NO¹⁴⁺ at a bond length of 2, lowest δ state: bounding the mean inverse distance from the nucleus of charge 8 from both sides by a moment bootstrap

An electron moves around two fixed nuclei on the z axis: A, of charge 8, at z = −1, and B, of charge 7, at z = 1. Its distances are a from A and b from B. E is the lowest level with angular momentum 2 about the z axis. In atomic units, without the constant Coulomb energy between A and B,
  H = −∇²/2 + V, with V = −8/a − 7/b.
Take it as known from a trial state that E ≤ −6.98127. The trial state's other means are not bounds, however. The task is to bound the mean inverse distance from the nucleus of charge 8 in the exact state, without a basis set.

The configurations are |a − b| ≤ 2 ≤ a + b. Let c = (a² + b² − 4)/(2ab), the cosine of the angle between the directions to A and B. The lowest state is unique and has no nodes beyond those that its symmetry forces, so it is χ times a function of a and b, where χ = (x + iy)². As ∇²χ = 0, ∇²(χf) = χΔf, where Δf = ∇²f + 2∇χ·∇f/χ. Then
  |∇a|² = 1, |∇b|² = 1, ∇a·∇b = c, Δa = 6/a, Δb = 6/b.
The quantity to bound is the mean of O = 1/a. In the trial state, which comes from a large variational calculation, this mean is about 0.824 (computed).

Let ψ be the lowest state, ⟨X⟩ the mean of X with weight |ψ|², and g = ∇ ln(ψ/χ). For any function f, ⟨f(H − E)⟩ = 0, which after integrating by parts reads
  ⟨f|g|²/2 + f(V − E) − Δf/4⟩ = 0.
For any vector field Y, integrating by parts gives
  ⟨Y·g + div Y/2⟩ = 0,
where div includes the weight |χ|², so that div(h∇v) = ∇h·∇v + hΔv. Here Y and ∇f must stay bounded near the charges, have no jumps, and grow at most like a power, so that no boundary term is left. The bootstrap keeps a few of these identities, forgets that they come from a wave function, and allows any probability distribution of the configuration and of g that satisfies them. The bound is the most extreme mean of any allowed distribution. An identity that this distribution already satisfies can't improve it alone. One that it violates may not either, if other distributions tie with it. To prove a bound, add the identities with multipliers, so that f and Y become sums. Completing the square in g gives
  ⟨f(V − E) − Δf/4 + div Y/2 − |Y|²/(2f)⟩ ≤ 0, provided that f ≥ 0.
As f ≥ 0, this stays true with E raised to −6.98127. Call the function in these brackets U. Then if O + U ≥ C everywhere, ⟨O⟩ ≥ C, and if O − U ≤ C everywhere, ⟨O⟩ ≤ C. “Proved” means that this was verified rigorously for all configurations by Bernstein subdivision. Proved bounds are rounded outwards. Limits are for ε → 0⁺, and a vanishing probability can still add to a mean that is large there. The distributions are rounded, so they meet even the kept identities only to within about 3% of their terms.

Each round scans a list of 27 simple identities (28 for the upper bound) for single additions, taking each f with its matching Y. It also looks for groups, by adding all the identities up to some degree and, if they gain, dropping the least useful in turn. It sets aside additions that gain too little, are numerically doubtful, or would bring more than 6 new identities or 14 in all. Of the rest it keeps the one with the largest estimate of ln(old gap/new gap)/(n + 1), even if another has a better bound. Here n is the number of identities added, and the gap is to the trial state's mean of O. Any other additions shown are picked afterwards, and only if their bounds are worse and don't nearly tie. The tests on the distributions also come afterwards, and play no part in the choice.

First the lower bound. Start with (1), (2) and (3):
  (1) f = 1: ⟨|g|²⟩/2 − 8⟨1/a⟩ − 7⟨1/b⟩ − E = 0.
  (2) Y = ∇a: ⟨∇a·g⟩ + 3⟨1/a⟩ = 0.
  (3) Y = ∇b: ⟨∇b·g⟩ + 3⟨1/b⟩ = 0.
With f = 0.124 and Y = −0.0006∇a + 0.29∇b, ⟨O⟩ ≥ 0.52 is proved.
The allowed distribution with the smallest ⟨O⟩ is about this one (computed), which no wave function has:
  probability 0.445 at a = 3, b = 1 (on the axis, on the side of B), with g = 0.0048∇a − 2.34∇b
  probability 0.44 at a = 1.5, b = 2.5 (on the side of A), with g = 0.0048∇a − 2.34∇b
  probability 0.07 at a = 1.5, b = 0.5 (between A and B, on the side of B), with g = 0.0048∇a − 2.34∇b
  probability 0.045 at a = 1, b = 3 (on the axis, on the side of A), with g = 0.0048∇a − 2.34∇b

Round 1. Some of the candidate identities, tested on this distribution with E = −6.98127:
  (4) Y = b∇a: ⟨b∇a·g⟩ + 3⟨b/a⟩ + ⟨c⟩/2 = 0.
    Here the left side is −2.81 + 3.12 + 0.34 ≈ 0.65.
  (5) Y = b∇b: ⟨b∇b·g⟩ + 7/2 = 0.
    Here the left side is −4.01 + 3.50 ≈ −0.51.
  (6) f = a: ⟨a|g|²⟩/2 − 3⟨1/a⟩/2 − 8 − 7⟨a/b⟩ − E⟨a⟩ = 0.
    Here the left side is 5.9 − 0.8 − 8.0 − 12.8 + 15.0 ≈ −0.7.
  (7) Y = a∇a: ⟨a∇a·g⟩ + 7/2 = 0.
    Here the left side is −3.90 + 3.50 ≈ −0.40.
  (8) Y = a∇b: ⟨a∇b·g⟩ + 3⟨a/b⟩ + ⟨c⟩/2 = 0.
    Here the left side is −5.01 + 5.47 + 0.34 ≈ 0.80.
  (9) f = b: ⟨b|g|²⟩/2 − 3⟨1/b⟩/2 − 7 − 8⟨b/a⟩ − E⟨b⟩ = 0.
    Here the left side is 4.7 − 1.2 − 7.0 − 8.3 + 12.0 ≈ 0.2.
  (10) f = a²: ⟨a²|g|²⟩/2 − 7/2 − 7⟨a²/b⟩ − 8⟨a⟩ − E⟨a²⟩ = 0.
    Here the left side is 14.2 − 3.5 − 33.1 − 17.2 + 36.3 ≈ −3.3.
  (11) Y = a²∇a: ⟨a²∇a·g⟩ + 4⟨a⟩ = 0.
    Here the left side is −10.5 + 8.6 ≈ −1.9.
  (12) Y = a²∇b: ⟨a²∇b·g⟩ + 3⟨a²/b⟩ + ⟨ac⟩ = 0.
    Here the left side is −12.1 + 14.2 + 1.7 ≈ 3.8.
Adding identities to those kept so far would give (computed):
  (6), (7) and (8): ⟨O⟩ ≥ 0.538
  (4), (5) and (9): no gain (meaning under about 1% of what is left to gain)
  (10), (11) and (12): ⟨O⟩ ≥ 0.539
  (4), (5), (6) and (8): ⟨O⟩ ≥ 0.690
Keep (4), (5), (6) and (8). Leaving one of them out would give, for example (computed):
  (4), (5) and (6) alone: ⟨O⟩ ≥ 0.608
  (4), (6) and (8) alone: ⟨O⟩ ≥ 0.588
With f = 0.366 + 0.16a and Y = (0.29 + 0.4b)∇a + (0.75 + 0.5a − 0.33b)∇b, ⟨O⟩ ≥ 0.685 is proved.
The allowed distribution with the smallest ⟨O⟩ is about this one (computed), which no wave function has:
  probability 0.471 at a = 1.26, b = 1.91 (on the side of A), with g = −1.86∇a − 1.32∇b
  probability 0.18 at a = 2.96, b = 0.96 (on the axis, on the side of B), with g = −0.803∇a − 2.28∇b
  probability 0.18 at a = 1.32, b = 1.11 (on the side of B), with g = −1.27∇a − 1.81∇b
  probability 0.13 at a = 1.2, b = 1.8 (on the side of A), with g = −1.81∇a − 1.35∇b
  probability 0.039 at a = 2.8, b = 4.8 (on the axis, on the side of A), with g = −2.71∇a − 0.7∇b

Round 2. Some of the candidate identities, tested on this distribution with E = −6.98127:
  (9) as above.
    Here the left side is 5.8 − 1.0 − 7.0 − 9.5 + 11.8 ≈ 0.1.
  (13) f = b²: ⟨b²|g|²⟩/2 − 7/2 − 8⟨b²/a⟩ − 7⟨b⟩ − E⟨b²⟩ = 0.
    Here the left side is 13.2 − 3.5 − 18.1 − 11.9 + 23.9 ≈ 3.6.
  (14) Y = ab∇a: ⟨ab∇a·g⟩ + 7⟨b⟩/2 + ⟨ac⟩/2 = 0.
    Here the left side is −6.59 + 5.93 + 0.37 ≈ −0.29.
  (15) Y = ab∇b: ⟨ab∇b·g⟩ + 7⟨a⟩/2 + ⟨bc⟩/2 = 0.
    Here the left side is −6.22 + 5.70 + 0.28 ≈ −0.24.
  (11) as above.
    Here the left side is −8.13 + 6.52 ≈ −1.61.
  (12) as above.
    Here the left side is −7.98 + 7.45 + 0.74 ≈ 0.21.
  (7) as above.
    Here the left side is −3.79 + 3.50 ≈ −0.29.
Adding identities to those kept so far would give (computed):
  (9), (11), (12), (13), (14) and (15): ⟨O⟩ ≥ 0.771
  (9): ⟨O⟩ ≥ 0.692
  (7): ⟨O⟩ ≥ 0.697
Keep (9), (11), (12), (13), (14) and (15). Leaving one of them out would give, for example (computed):
  (9), (11), (13), (14) and (15) alone: ⟨O⟩ ≥ 0.756
  (9), (12), (13), (14) and (15) alone: ⟨O⟩ ≥ 0.703
With f = 0.5625 + 0.496a − 0.2b + 0.006b² and Y = (1.83 − 0.68b − 0.17a² + 0.6ab)∇a + (−0.365 + 1.77a + 0.17b + 0.15a² − 0.6ab)∇b, ⟨O⟩ ≥ 0.768 is proved.
The allowed distribution with the smallest ⟨O⟩ is about this one (computed), which no wave function has:
  probability 0.579 at a = 1.16, b = 2.09 (on the side of A), with g = −2.19∇a − 1.06∇b
  probability 0.29 at a = 2.2, b = 1.2 (on the side of B), with g = −1.25∇a − 2.02∇b
  probability 0.046 at a = 0.65, b = 1.35 (between A and B, on the side of A), with g = −2.18∇a − 0.882∇b
  probability 0.04 at a = 2.9, b = 3.4 (on the side of A), with g = −2.88∇a − 0.5∇b
  probability 0.03 at a = 1.55, b = 0.45 (between A and B, on the side of B), with g = −1.23∇a − 1.93∇b
  probability 0.015 at a = 0.4, b = 2.4 (on the axis, on the side of A), with g = −2.37∇a − 0.63∇b
  probability 0.0029ε² at a = 1/ε + 2, b = 1/ε (far away, on the axis, on the side of B), with g = −71.7∇a + 75∇b

Round 3. Some of the candidate identities, tested on this distribution with E = −6.98127:
  (16) Y = b²∇a: ⟨b²∇a·g⟩ + 3⟨b²/a⟩ + ⟨bc⟩ = 0.
    Here the left side is −9.25 + 8.64 + 0.65 ≈ 0.04.
  (17) Y = b²∇b: ⟨b²∇b·g⟩ + 4⟨b⟩ = 0.
    Here the left side is −7.16 + 7.22 ≈ 0.06.
  (7) as above.
    Here the left side is −3.48 + 3.50 ≈ 0.02.
  (18) f = ab: ⟨ab|g|²⟩/2 − 3⟨a/b⟩/2 − 3⟨b/a⟩/2 − 7⟨a⟩ − 8⟨b⟩ − ⟨c⟩/2 − E⟨ab⟩ = 0.
    Here the left side is 10.6 − 1.5 − 2.2 − 10.6 − 14.4 − 0.2 + 18.4 ≈ 0.1.
  (10) as above.
    Here the left side is 10.3 − 3.5 − 12.7 − 12.1 + 18.3 ≈ 0.3.
Adding identities to those kept so far would give (computed):
  (16): no gain
  (17): ⟨O⟩ ≥ 0.779
  (7): ⟨O⟩ ≥ 0.776
  (18): ⟨O⟩ ≥ 0.774
  (10): ⟨O⟩ ≥ 0.776
Keep (17). With f = 0.981 + 0.471a − 0.4b + 0.04b² and Y = (2.34 − 0.733b − 0.2a² + 0.57ab)∇a + (0.3 + 1.7a − 0.36b + 0.2a² − 0.6ab + 0.12b²)∇b, ⟨O⟩ ≥ 0.777 is proved.

Now the upper bound. Start with (1), (2) and (3).
With f = 0.085 and Y = 0.56∇a + 0.2∇b, ⟨O⟩ ≤ 2.81 is proved.

Round 1. Adding identities to those kept so far would give (computed):
  (13), (16) and (17): ⟨O⟩ ≤ 1.34
  (10), (11) and (12): ⟨O⟩ ≤ 1.26
  (6), (7) and (8): ⟨O⟩ ≤ 1.39
  (4), (5) and (9): ⟨O⟩ ≤ 1.31
  (4), (7) and (9): ⟨O⟩ ≤ 1.01
Keep (4), (7) and (9). Leaving one of them out would give, for example (computed):
  (4) and (9) alone: ⟨O⟩ ≤ 1.34
  (7) and (9) alone: ⟨O⟩ ≤ 2.07
With f = 0.03 + 0.22b and Y = (−0.11 − 0.06a + 0.85b)∇a + 0.36∇b, ⟨O⟩ ≤ 1.016 is proved.
The allowed distribution with the largest ⟨O⟩ is about this one (computed), which no wave function has:
  probability 0.676 at a = 0.79, b = 2.18 (on the side of A), with g = −3.33∇a − 0.71∇b
  probability 0.25 at a = 2.43, b = 1.15 (on the side of B), with g = −2.55∇a − 1.27∇b
  probability 0.074 at a = 1.685, b = 0.315 (between A and B, on the side of B), with g = −0.57∇a − 3.63∇b

Round 2. Some of the candidate identities, tested on this distribution with E = −6.98127:
  (5) as above.
    Here the left side is −3.87 + 3.50 ≈ −0.37.
  (6) as above.
    Here the left side is 7.79 − 1.50 − 8.00 − 8.18 + 8.84 ≈ −1.05.
  (8) as above.
    Here the left side is −3.14 + 3.51 + 0.17 ≈ 0.54.
  (13) as above.
    Here the left side is 23.7 − 3.5 − 33.7 − 12.5 + 24.8 ≈ −1.2.
  (16) as above.
    Here the left side is −12.7 + 12.6 + 0.7 ≈ 0.6.
  (17) as above.
    Here the left side is −7.49 + 7.14 ≈ −0.35.
Adding identities to those kept so far would give (computed):
  (5) and (6): ⟨O⟩ ≤ 0.932
  (8): ⟨O⟩ ≤ 0.971
  (13), (16) and (17): ⟨O⟩ ≤ 0.968
Keep (5) and (6). Leaving one of them out would give, for example (computed):
  (6) alone: ⟨O⟩ ≤ 0.958
  (5) alone: ⟨O⟩ ≤ 0.997
With f = 0.482 − 0.2a + 0.308b and Y = (0.8 − 0.7a + 1.2b)∇a + (0.943 − 0.1b)∇b, ⟨O⟩ ≤ 0.937 is proved.
The allowed distribution with the largest ⟨O⟩ is about this one (computed), which no wave function has:
  probability 0.438 at a = 1.67, b = 1.4 (on the side of B), with g = −2.26∇a − 1.39∇b
  probability 0.35 at a = 0.86, b = 2.14 (on the side of A), with g = −2.85∇a − 0.75∇b
  probability 0.2 at a = 0.79, b = 2.17 (on the side of A), with g = −2.87∇a − 0.73∇b
  probability 0.012 at a = 1.5, b = 0.5 (between A and B, on the side of B), with g = −1.04∇a − 2.66∇b
  probability 0.075ε at a = 1/ε + 2, b = 1/ε (far away, on the axis, on the side of B), with g = −4.63∇a + 0.93∇b

Round 3. Some of the candidate identities, tested on this distribution with E = −6.98127:
  (13) as above.
    Here the left side tends to +∞.
  (16) as above.
    Here the left side tends to −∞.
  (17) as above.
    Here the left side tends to −∞.
  (8) as above.
    Here the left side is −2.41 + 2.32 + 0.13 ≈ 0.04.
  (10) as above.
    Here the left side tends to +∞.
  (11) as above.
    Here the left side tends to −∞.
  (12) as above.
    Here the left side tends to −∞.
Adding identities to those kept so far would give (computed):
  (13), (16) and (17): ⟨O⟩ ≤ 0.906
  (8): ⟨O⟩ ≤ 0.930
  (10), (11) and (12): ⟨O⟩ ≤ 0.873
Keep (10), (11) and (12). Leaving one of them out would give, for example (computed):
  (10) and (12) alone: ⟨O⟩ ≤ 0.901
With f = 1.7195 − 1.04a + 0.173b + 0.187a² and Y = (3.78 − 2.86a + 0.8b + 0.5a²)∇a + (1.295 − 0.2b + 0.02a²)∇b, ⟨O⟩ ≤ 0.875 is proved.
The allowed distribution with the largest ⟨O⟩ is about this one (computed), which no wave function has:
  probability 0.666 at a = 1.16, b = 1.98 (on the side of A), with g = −2.46∇a − 0.836∇b
  probability 0.17 at a = 1.93, b = 2.41 (on the side of A), with g = −2.48∇a − 1.07∇b
  probability 0.11 at a = 1.5, b = 0.8 (on the side of B), with g = −1.75∇a − 1.64∇b
  probability 0.04 at a = 0.3, b = 2.3 (on the axis, on the side of A), with g = −2.64∇a − 0.46∇b
  probability 0.014 at a = 3.5, b = 1.5 (on the axis, on the side of B), with g = −1.74∇a − 1.97∇b

Round 4. Some of the candidate identities, tested on this distribution with E = −6.98127:
  (18) as above.
    Here the left side is 11.0 − 1.2 − 2.6 − 9.3 − 15.4 − 0.1 + 17.8 ≈ 0.2.
  (14) as above.
    Here the left side is −7.07 + 6.75 + 0.20 ≈ −0.12.
  (15) as above.
    Here the left side is −4.80 + 4.64 + 0.34 ≈ 0.18.
  (8) as above.
    Here the left side is −2.36 + 2.31 + 0.14 ≈ 0.09.
  (16) as above.
    Here the left side is −10.9 + 10.6 + 0.7 ≈ 0.4.
Adding identities to those kept so far would give (computed):
  (14), (15) and (18): ⟨O⟩ ≤ 0.852
  (14): ⟨O⟩ ≤ 0.868
  (8): ⟨O⟩ ≤ 0.865
  (16): ⟨O⟩ ≤ 0.871
Keep (14), (15) and (18). Leaving one of them out would give, for example (computed):
  (15) and (18) alone: ⟨O⟩ ≤ 0.865
  (14) and (18) alone: ⟨O⟩ ≤ 0.853
With f = 1.343 − 0.84a + 0.398b + 0.16a² − 0.1ab and Y = (2.63 − 2.15a + 1.46b + 0.44a² − 0.37ab)∇a + (1.25 − 0.12b − 0.04a² + 0.02ab)∇b, ⟨O⟩ ≤ 0.854 is proved.

Together, 0.777 ≤ ⟨O⟩ ≤ 0.854.